A Coulomb centre in an anisotropic trap

(a) A particle in three dimensions has H = p₁² + p₂² + (4/9)p₃² − 2/r + 4x² + y²/16 + z²/16, with ħ = 1 and momenta p₁, p₂, p₃ along x, y, z. Enclose its lowest energy E₀.
(b) As in (a), with H = p₁² + p₂² + (4/9)p₃² − 2/r + 4x² + 4y² + z²/16.

Bounds are rounded outwards (lower ones down, upper ones up). Gaps and percentages come from the rounded numbers as printed.

(a) Split the coefficient of pᵢ² as sᵢ² + tᵢ². Expanding Σ‖(sᵢ∂ᵢ + κxᵢ/r)ψ‖² ≥ 0 gives Σsᵢ²pᵢ² ≥ (κ/r)Σsᵢ(1 − xᵢ²/r²) − κ², and the last sum is at least that of the two smallest sᵢ, so κ can be set to cancel the Coulomb term. The rest of each kinetic term goes to the trap, as t²p² + w²x² ≥ tw.

All of the kinetic energy: s = (1, 1, 2/3) needs κ = 2/(2/3 + 1) = 6/5, so E₀ ≥ −36/25 = −1.44.

One share for all axes: s = (12/13, 12/13, 8/13) leaves t = (5/13, 5/13, 10/39), and needs κ = 2/(8/13 + 12/13) = 13/10, so E₀ ≥ −169/100 + 10/13 + 5/52 + 5/78 = −1483/1950 > −0.77.

A share for each axis: s = (4/5, 4/5, 2/3) leaves t = (3/5, 3/5, 0), and needs κ = 2/(2/3 + 4/5) = 15/11, so E₀ ≥ −225/121 + 6/5 + 3/20 = −1233/2420 > −0.51.

A radial state sees the averages over the axes, (22/27)(−∇² + V) with V = 27r²/16 − 27/(11r); call the bracket's lowest level ε. Take ψ = (1 + 11r/4)φ with φ = e^(−11r/4), so that ψ′/φ = −121r/16. Averaging over the normalized φ², ⟨rⁿ⁺¹⟩/⟨rⁿ⟩ = 2(n + 3)/11, so ⟨1/r⟩ = 11/4, ⟨r⟩ = 6/11, ⟨r²⟩ = 48/121, ⟨r³⟩ = 480/1331 and ⟨r⁴⟩ = 5760/14641. Then
  norm = ⟨121r²/16 + 11r/2 + 1⟩ = 3 + 3 + 1 = 7
  kinetic = ⟨14641r²/256⟩ = 363/16
  potential = ⟨3267r⁴/256 + 297r³/32 + 27r²/16 − 297r/16 − 27/2 − 27/(11r)⟩ = 1215/242 + 405/121 + 81/121 − 81/8 − 27/2 − 27/4 = −20655/968
and ε ≤ (363/16 − 20655/968)/7 = 2613/13552 < 0.20. Hence, from the unrounded value, E₀ ≤ (22/27)ε ≤ 871/5544 < 0.16.

So −0.51 ≤ E₀ ≤ 0.16, a gap of 26% of the kinetic energy (2.56). Numerically (uncertified) E₀ ≈ −0.067. On the same scale the lower bounds −1.44, −0.77 and −0.51 miss it by 54%, 27% and 17%, and the upper by 8.9%.

(b) All of the kinetic energy: s = (1, 1, 2/3) needs κ = 2/(2/3 + 1) = 6/5, so E₀ ≥ −36/25 = −1.44.

One share for all axes: s = (4/5, 4/5, 8/15) leaves t = (3/5, 3/5, 2/5), and needs κ = 2/(8/15 + 4/5) = 3/2, so E₀ ≥ −9/4 + 6/5 + 6/5 + 1/10 = 1/4 = 0.25.

A share for each axis: s = (4/5, 4/5, 2/3) leaves t = (3/5, 3/5, 0), and needs κ = 2/(2/3 + 4/5) = 15/11, so E₀ ≥ −225/121 + 6/5 + 6/5 = 327/605 > 0.54.

A radial state sees the averages over the axes, (22/27)(−∇² + V) with V = 1161r²/352 − 27/(11r); call the bracket's lowest level ε. Take ψ = (1 + 2r)φ with φ = e^(−3r), so that ψ′/φ = −6r − 1. Averaging over the normalized φ², ⟨rⁿ⁺¹⟩/⟨rⁿ⟩ = (n + 3)/6, so ⟨1/r⟩ = 3, ⟨r⟩ = 1/2, ⟨r²⟩ = 1/3, ⟨r³⟩ = 5/18 and ⟨r⁴⟩ = 5/18. Then
  norm = ⟨4r² + 4r + 1⟩ = 4/3 + 2 + 1 = 13/3
  kinetic = ⟨36r² + 12r + 1⟩ = 12 + 6 + 1 = 19
  potential = ⟨1161r⁴/88 + 1161r³/88 + 1161r²/352 − 108r/11 − 108/11 − 27/(11r)⟩ = 645/176 + 645/176 + 387/352 − 54/11 − 108/11 − 81/11 = −4809/352
and ε ≤ (19 − 4809/352)/(13/3) = 5637/4576 < 1.24. Hence, from the unrounded value, E₀ ≤ (22/27)ε ≤ 1879/1872 < 1.01.

So 0.54 ≤ E₀ ≤ 1.01, a gap of 13% of the kinetic energy (3.52). Numerically (uncertified) E₀ ≈ 0.917. On the same scale the lower bounds −1.44, 0.25 and 0.54 miss it by 67%, 19% and 11%, and the upper by 2.6%.